The critical coupling of a finite-range well on the half-line

A particle on the half-line x > 0, with ψ(0) = 0, has H = p² − λv, with ħ = 1, v = (1 − 2x)² for 0 < x < 1 and v = 0 beyond. Enclose the coupling λ₁ above which it has a negative level.

Bounds are rounded outwards (lower ones down, upper ones up), and β is rounded up. Gaps and percentages come from the rounded numbers as printed.

Writing ψ = xf(x) makes f a radial function in 3 dimensions, with ∇²f = f″ + 2f′/x and weight x². At zero energy f ∝ 1/x outside, so f′(1) = −f(1). Let G invert f ↦ −∇²f; here Gxⁿ = (n + 3 − xⁿ⁺²)/((n + 2)(n + 3)). Then 1/λ₁ is the top eigenvalue of the positive Birman–Schwinger operator K = Gv. The trace of K is (Gv)(0) = 1/2 − 4/3 + 1 = 1/6, so λ₁ ≥ 6.

For f > 0 and g = Kf, −∇²g = vf, so Barta's inequality and the Rayleigh quotient of g give inf f/g ≤ λ₁ ≤ ∫vfg/∫vg². Integrals use ∫xⁿ = 1/(n + 3) with the weight.

With f = 1, vf = 1 − 4x + 4x² and g = (1/30)h, where h = 5 − 5x² + 10x³ − 6x⁴.
  (5 − 5x² + 10x³ − 6x⁴)(f/g − 6) = 30x² − 60x³ + 36x⁴ = 36x²(x − 5/6)² + 5x² ≥ 0
  ∫vfh = 5/3 − 5 + 3 + 5 − 66/7 + 8 − 8/3 = 4/7
  ∫vh² = 25/3 − 25 + 10 + 50 − 635/7 + 55 + 140/3 − 116 + 1156/11 − 52 + 144/13 = 2456/1001
So λ₁ ≥ 6 and λ₁ ≤ 30·(4/7)/(2456/1001) = 2145/307 < 6.98698.

By the trace, K's other eigenvalues are at most 1/6 − 307/2145 ≤ 0.024 = β. This f has ∫vf² = 1/3 − 1 + 4/5 = 2/15, and Temple's inequality for K gives λ₁ ≥ (∫vfg − β∫vf²)/(∫vg² − β∫vfg) = (2/105 − 0.024·(2/15))/(614/225225 − 0.024·(2/105)) = 11154/1597 > 6.98434.

So 6.98434 ≤ λ₁ ≤ 6.98698, a gap of 0.038% of λ₁ itself. Numerically (uncertified) λ₁ ≈ 6.986271. On the same scale the lower bounds 6.00000, 6.00000 and 6.98434 miss it by 14%, 14% and 0.028%, and the upper by 0.010%.